Order of two Bloch levels at Γ in an orthorhombic lattice with space group Pnma

A particle in the infinite continuum has H = −∇² + V, with

V = −0.6 C₁ − 0.8 C₂ + 0.4 C₃
C₁ = cos x cos z
C₂ = sin y sin z
C₃ = sin 2x sin z

The coordinates are the phases bᵢ·r of the cell's reciprocal basis, so ∇² = ∂x² + 1.5∂y² + 0.5∂z², with energies in units of ħ²b₁²/2m. Reciprocal vectors G = (h, j, l) have integer entries, and |G|² = h² + 1.5j² + 0.5l².

At Bloch vector k = (0, 0, 0), sector A is odd under (x, y, z) → (−x + π, y + π, z + π), (x + π, −y + π, −z + π) and (x + π, y, −z + π). Sector B is even under (x, −y + π, z) and (x + π, y, −z + π), and odd under (−x + π, y + π, z + π). Bound their lowest levels, E_A and E_B, and Δ = E_B − E_A.

Bounds are rounded outwards (lower ones down, upper ones up). Percentages and bounds on Δ come from the printed numbers.

Term by term V ≥ −(0.6×1 + 0.8×1 + 0.4×1) = −1.8, and subdividing the cell proves V ≥ v = −1.28.

Sector A has symmetrized waves of kinetic energy 0.5, 1, 1.5, …, of which nine are needed.

function | kinetic energy t | mean square
f₁ = cos z | 0.5 | 1/2
f₂ = cos x | 1 | 1/2
f₃ = sin x sin z | 1.5 | 1/4
f₄ = cos x sin y sin z | 3 | 1/8
f₅ = cos x cos 2z | 3 | 1/4
f₆ = sin y sin 2z | 3.5 | 1/4
f₇ = cos 2x cos z | 4.5 | 1/4
f₈ = sin 2x sin 2z | 6 | 1/4
f₉ = sin 3x sin z | 9.5 | 1/4

C₁f₁ = (1/2) f₂ + (1/2) f₅
C₂f₁ = (1/2) f₆
C₃f₁ = (1/2) f₈
Vf₁ = −0.3 f₂ − 0.3 f₅ − 0.4 f₆ + 0.2 f₈
C₁f₂ = (1/2) f₁ + (1/2) f₇
C₂f₂ = f₄
C₃f₂ = (1/2) f₃ + (1/2) f₉
Vf₂ = −0.3 f₁ + 0.2 f₃ − 0.8 f₄ − 0.3 f₇ + 0.2 f₉

So f₁ has energy θ = 0.5, and squared couplings (after normalization) w₂ = 0.3² = 0.09, w₅ = 0.3²/2 = 0.045, w₆ = 0.4²/2 = 0.08 and w₈ = 0.2²/2 = 0.02. Orthogonal to f₁ and f₂, H ≥ t + v ≥ 1.5 − 1.28 = 0.22. So E = 0.165 is a lower bound if the Schur complement of H − E on f₁ and f₂ is nonnegative. Each other function lowers that by at most the product of its couplings over t + v − E, which leaves 1/2 × [[a, b], [b, c]], with
a = 0.335 − 0.045/1.555 − 0.08/2.055 − 0.02/4.555 ≥ 0.2627
c = 0.835 − 0.02/0.055 − 0.16/1.555 − 0.045/3.055 − 0.02/8.055 ≥ 0.3512
b = −0.3
As a > 0 and ac ≥ b², E_A ≥ 0.165. From above, f₁ + u f₂ has energy (0.5 − 0.6 u + u²)/(1 + u²), and u = 0.47 gives E_A ≤ 0.360.

Sector B starts at t = 0.5, 1.5, 1.5, …, of which nine are needed.

function | t | mean square
g₁ = sin z | 0.5 | 1/2
g₂ = sin y | 1.5 | 1/2
g₃ = cos x sin y cos z | 3 | 1/8
g₄ = cos x sin 2z | 3 | 1/4
g₅ = sin y cos 2z | 3.5 | 1/4
g₆ = sin 2x | 4 | 1/2
g₇ = sin 2x sin y sin z | 6 | 1/8
g₈ = sin 2x cos 2z | 6 | 1/4
g₉ = cos 2y sin z | 6.5 | 1/4

C₁g₁ = (1/2) g₄
C₂g₁ = (1/2) g₂ − (1/2) g₅
C₃g₁ = (1/2) g₆ − (1/2) g₈
Vg₁ = −0.4 g₂ − 0.3 g₄ + 0.4 g₅ + 0.2 g₆ − 0.2 g₈
C₁g₂ = g₃
C₂g₂ = (1/2) g₁ − (1/2) g₉
C₃g₂ = g₇
Vg₂ = −0.4 g₁ − 0.6 g₃ + 0.4 g₇ + 0.4 g₉

Here θ = 0.5, and w₂ = 0.4² = 0.16, w₄ = 0.3²/2 = 0.045, w₅ = 0.4²/2 = 0.08, w₆ = 0.2² = 0.04 and w₈ = 0.2²/2 = 0.02. Keeping g₁ and g₂, with E = 0.219 below 1.5 − 1.28:
a = 0.281 − 0.045/1.501 − 0.08/2.001 − 0.04/2.501 − 0.02/4.501 ≥ 0.1906
c = 1.281 − 0.09/1.501 − 0.04/4.501 − 0.08/5.001 ≥ 1.1961
b = −0.4
As a > 0 and ac ≥ b², E_B ≥ 0.219. From above, g₁ + u g₂ has energy (0.5 − 0.8 u + 1.5 u²)/(1 + u²), and u = 0.35 gives E_B ≤ 0.360.

So far −0.141 ≤ Δ ≤ 0.195, which leaves the order open. Now let P project on a sector's n functions of least kinetic energy, listed above or not. Ritz's upper bound ignores the rest. Schur's lower bound keeps the couplings to them, but lowers V to −1.28 among them. Aronszajn's lowers W = V + 1.28 ≥ 0 to WP(PWP)⁻¹PW, and also bounds the second level, which Temple's inequality needs.

sector | n | Ritz (upper) | Schur | Aronszajn | Temple | (upper − best lower)/splitting | time
A | 1 | 0.50 | −0.39 | −0.33 | no bound | 2.2×10⁴% | 6 ms
A | 3 | 0.357 | 0.270 | 0.277 | 0.059 | 2146% | 6 ms
A | 7 | 0.3117 | 0.3028 | 0.3031 | 0.2599 | 231% | 7 ms
A | 16 | 0.30552 | 0.30485 | 0.30487 | 0.29804 | 17% | 7 ms
A | 36 | 0.3049514 | 0.3049413 | 0.3049414 | 0.3047652 | 0.27% | 7 ms
A | 81 | 0.30494226 | 0.30494219 | 0.30494219 | 0.30494011 | 0.0019% | 16 ms
B | 1 | 0.50 | −0.10 | 0.00 | no bound | 1.3×10⁴% | 6 ms
B | 3 | 0.360 | 0.267 | 0.275 | 0.174 | 2280% | 6 ms
B | 7 | 0.3086 | 0.2995 | 0.2999 | 0.2718 | 233% | 6 ms
B | 16 | 0.30138 | 0.30119 | 0.30119 | 0.29995 | 5.1% | 5 ms
B | 39 | 0.3012224 | 0.3012131 | 0.3012132 | 0.3011018 | 0.25% | 7 ms
B | 88 | 0.30121377 | 0.30121376 | 0.30121375 | 0.30121358 | 0.00027% | 18 ms

Hence −0.00372850 ≤ Δ ≤ −0.00372842, and B is lower. Among all the levels at this k (uncertified), E_A is band 3 and E_B is band 2.

First-order perturbation theory gives Δ = 0, missing the splitting. Second order gives 0.5 − 0.09/0.5 − 0.045/2.5 − 0.08/3 − 0.02/5.5 ≈ 0.27170 for A, which is provably too low, by about 892% of |Δ|. For B it gives 0.5 − 0.16/1 − 0.045/2.5 − 0.08/3 − 0.04/3.5 − 0.02/5.5 ≈ 0.28027, which is provably too low, by about 562% of |Δ|.

Against E_A ≈ 0.30494, at n = 7 the Ritz value, 0.31168, is 0.00674 too high and the Schur bound, 0.30286, is 0.00208 too low. The omitted part of the state has mean kinetic energy 5.5 and mean potential −0.2 (uncertified), where the bound assumes −1.28. Giving every omitted function the least of their kinetic energies, 4.5, makes the Schur bound 0.29952, which multiplies its error by 2.6. Using the floor −1.8 instead makes the Schur bound 0.30139, which multiplies its error by 1.7.